24 spin-polarized electrons on Haldane's sphere at 2l = 47 with V₃ repulsion

N = 24 spin-polarized electrons share the 48 orbitals of one Landau level on a sphere, a finite shell with l = 47/2. That is one flux quantum above the value 2l = 2 N − 2 of the composite-fermion liquid ν = 1/2 state. With n_m the number of pairs of angular momentum 2l − m (m odd), and Haldane's pseudopotentials V_m as coefficients,
H = n₃.
Bound the ground-state energy E.

Bounds are rounded outwards (lower ones down, upper ones up). Gaps come from the printed numbers.

The 24 numbers n_m ≥ 0 sum to 276. Spread evenly over the pair states they give 21.78, the mean energy of all 3.2×10¹³ states. The occupations 110000000001111111111111100000000000001111111100 of the L_z orbitals give E ≤ 14.70. An unrestricted determinant (0.4 s) gives E ≤ 14.44. Gaps to the best upper bound are given as shares of the 7.34 gained below that mean.

Minimizing ⟨H⟩ over mean n_m, under conditions that every state obeys, bounds E from below. The rank-k density multipole has the square G_k = 24 + 2 Σ R_k(m) n_m ≥ 0, where the 6j symbol in R_k(m) = 48(−1)^m{47/2 47/2 47−m; 47/2 47/2 k} makes it a polynomial in x = (47 − m)(48 − m)/1151.5 − 1: R₁ = x, R₂ = (6909 x² + 6 x − 2303)/4600.
The G_k with k ≤ 47 leave the bound at the trivial 0. So does the full linear program (1 s), which leaves a gap of 197%.

For cubic O, O†O + OO† has no three-body part, so it constrains the n_m too. Its positivity for O = a†a†a† (T1: 66 blocks up to 8×8, 0.3 s) gives 5.26 (gap 125%). Adding O = a†a†a (T2: 70 blocks up to 24×24, 0.6 s) gives 9.12 (gap 72%). In all, 9.12 ≤ E ≤ 14.44, with the lower bound from the run with T2, whose own certificate isn't printed.

The mean n_m for m ≤ 19 at each optimum, and the structure factor from all the unrounded n_m (uncertified):
m | x | spread evenly | linear program | + T1, T2 | best trial
1 | 0.88 | 22.76 | 21.55 | 20.24 | 21.70
3 | 0.72 | 21.78 | 0 | 9.12 | 14.43
5 | 0.57 | 20.80 | 35.43 | 30.36 | 19.94
7 | 0.42 | 19.82 | 25.07 | 17.04 | 20.54
9 | 0.29 | 18.84 | 28.15 | 27.36 | 23.03
11 | 0.16 | 17.86 | 23.11 | 20.92 | 21.41
13 | 0.03 | 16.88 | 5.59 | 13.37 | 18.19
15 | −0.08 | 15.90 | 7.10 | 15.53 | 16.45
17 | −0.19 | 14.93 | 23.52 | 15.05 | 14.40
19 | −0.29 | 13.95 | 2.85 | 10.71 | 12.13
G_k/24 for k = 1, …, 12, linear program: 0, 0, 0, 0, 1.62, 2.30, 0, 0, 0, 0, 0, 0.75.
+ T1, T2: 0.01, 0.05, 0.13, 0.30, 1.58, 0.83, 0.55, 0.42, 0.31, 0.26, 0.30, 0.42.
Best trial: 0.05, 0.12, 0.29, 0.76, 1.31, 0.40, 0.38, 0.39, 0.41, 0.44, 0.48, 0.54.

Adding ⟨H⟩ ≤ 14.44 and extremizing each quantity proves that every ground state has 15.63 ≤ ⟨n₁⟩ ≤ 26.31, 0.75 ≤ ⟨G₅⟩ ≤ 56.72 and G₁ ≤ 34.9. As L(L + 1) = 575.75 G₁, its angular momentum is L ≤ 141, out of a possible 288.